When do the charges 1 and −2 bind the state (1,0,2)?

An electron in ℝ³ has H = −½Δ − 1/r_A + 2/r_B in atomic units, with A and B fixed R apart. In ξ = (r_A+r_B)/R and η = (r_B−r_A)/R, that state has axial angular momentum m = 2, one node in ξ and no node in η. We enclose the critical distance R* beyond which its energy E is negative.

Bounds are rounded outwards (lower ones down, upper ones up). Gaps and percentages come from the printed bounds, and the last table's shares are rounded down.

Far apart it is A's n = 4 parabolic state with n₁ = 1 and n₂ = 0, and E ≈ −1/32 + 2/R − 12/R², whose first two terms cancel at R = 64. By scaling, a level once bound stays so as R grows. At zero energy, 2r_Ar_B·H splits into X = −∂(ξ²−1)∂ + 4/(ξ²−1) + Rξ and Y = −∂(1−η²)∂ + 4/(1−η²) − 3Rη. The state is bound exactly when X's second eigenvalue α and Y's lowest β have α + β < 0.
Put κ² = 2R and x = κ(ξ−1). Expand in Laguerre functions, f = x e^(−x/2) Σ cₖLₖ⁽²⁾(x), whose squared norms go as the binomials C(k+2,2). X is the diagonal κ(2k+3) + κ²/2 + ¼, plus D†D with D = x d/dx + ½, minus 2κ/(x+2κ). D†D is a sum of squares, Σ ¼C(k+2,2)[k·cₖ₋₁ − (k+3)cₖ₊₁]². The last term is −1 plus more squares, since f²x/(x+2κ) is the minimum of (f−d)² + xd²/(2κ) over a second series d with coefficients dₖ. On series Σ (2l+1)uₗPₗ⁽²⁾(η) of associated Legendre functions, Y has the form Σ C(l+2,4)[(2l+1)(l²+l−3R)uₗ² + 3R(l+3)(uₗ−uₗ₊₁)²]. Dropping squares lowers every eigenvalue, setting coefficients to zero raises it, and the negative pivots of Gaussian elimination count a form's negative eigenvalues. Forms are shown rounded, but their pivots come from the exact ones.

Take κ = 10.2, so R = 52.02, and drop the squares that reach k ≥ 4 or l ≥ 12. X − 104 leaves a tail ≥ 59.4 and
−22.13c₀² − 5.19c₁² + 112.0c₂² + 390.7c₃² + 0.25(3c₁)² + 0.75(c₀ − 4c₂)² + 1.5(2c₁ − 5c₃)² + (c₀ − d₀)² + 3(c₁ − d₁)² + 6(c₂ − d₂)² + 10(c₃ − d₃)² + 0.1471(d₀ − d₁)² + 0.5882(d₁ − d₂)² + 1.471(d₂ − d₃)²,
with the pivots 1.15 (d₀), −21.3 (c₀), 3.72 (d₁), 3.64 (c₁), 7.90 (d₂), 126 (c₂), 11.2 (d₃), 366 (c₃), so α ≥ 104. Y + 104 leaves a tail ≥ 103 and this matrix:
l | diagonal | to l+1 | pivot
2 | 550 | −780.3 | 550
3 | 4060 | −4682 | 2953
4 | 16740 | −16386 | 9317
5 | 51590 | −43697 | 22771
6 | 132860 | −98318 | 49008
7 | 302400 | −196636 | 105159
8 | 628320 | −360499 | 260633
9 | 1216380 | −617998 | 717752
10 | 2224530 | −1.004×10⁶ | 1.69×10⁶
11 | 2.319×10⁶ | – | 1.72×10⁶
With no negative pivot, β ≥ −104, so R* ≥ 52.02.

Take κ = 10.5, so R = 55.125, and zero the coefficients with k ≥ 4 or l ≥ 12. X − 110 leaves the form
−24.13c₀² − 9.375c₁² + 107.3c₂² + 388.8c₃² + 0.25(3c₁)² + 0.75(c₀ − 4c₂)² + 1.5(2c₁ − 5c₃)² + 2.5(3c₂)² + 3.75(4c₃)² + (c₀ − d₀)² + 3(c₁ − d₁)² + 6(c₂ − d₂)² + 10(c₃ − d₃)² + 0.1429(d₀ − d₁)² + 0.5714(d₁ − d₂)² + 1.429(d₂ − d₃)² + 2.857d₃²,
with the pivots 1.14 (d₀), −23.3 (c₀), 3.70 (d₁), −0.559 (c₁), 8.30 (d₂), 144 (c₂), 14.0 (d₃), 875 (c₃), so α < 110. Y + 110 leaves this matrix:
l | diagonal | to l+1 | pivot
2 | 580 | −826.9 | 580
3 | 4270 | −4961 | 3091
4 | 17550 | −17364 | 9587
5 | 53900 | −46305 | 22450
6 | 138320 | −104186 | 42812
7 | 313740 | −208373 | 60194
8 | 649740 | −382016 | −71579
9 | 1254000 | −654885 | 3.29×10⁶
10 | 2286900 | −1.064×10⁶ | 2.16×10⁶
11 | 3979690 | – | 3.45×10⁶
With one negative pivot, β < −110, so R* < 55.125.

With R tuned, longer cuts close in on R*:
Laguerre terms | Legendre terms | R* ≥ | R* < | gap/R* | time
3 | 2 | 22 | 2952 | 5420% | 20 ms
3 | 4 | 33.2 | 74.2 | 76% | 20 ms
3 | 6 | 45.1 | 56.3 | 21% | 20 ms
3 | 8 | 51.6 | 54.4 | 5.2% | 20 ms
4 | 10 | 54.022 | 54.060 | 0.070% | 20 ms
6 | 12 | 54.05533 | 54.05571 | 0.00070% | 40 ms
9 | 14 | 54.0556549 | 54.0556585 | 6.7×10⁻⁶% | 60 ms
The estimate 64 was 18% too large.

Past 54.1, separation at E < 0 encloses the energy:
R | E | share of −1/32, at least | large-R series
59 | [−0.00253, −0.00204] | 6.5% | −0.000799
70 | [−0.00585, −0.00584] | 18% | −0.00513
86 | [−0.00999, −0.00998] | 31% | −0.00962
110 | [−0.0143, −0.0142] | 45% | −0.0141
160 | [−0.0193, −0.0192] | 61% | −0.0192
270 | [−0.0241, −0.0240] | 76% | −0.0240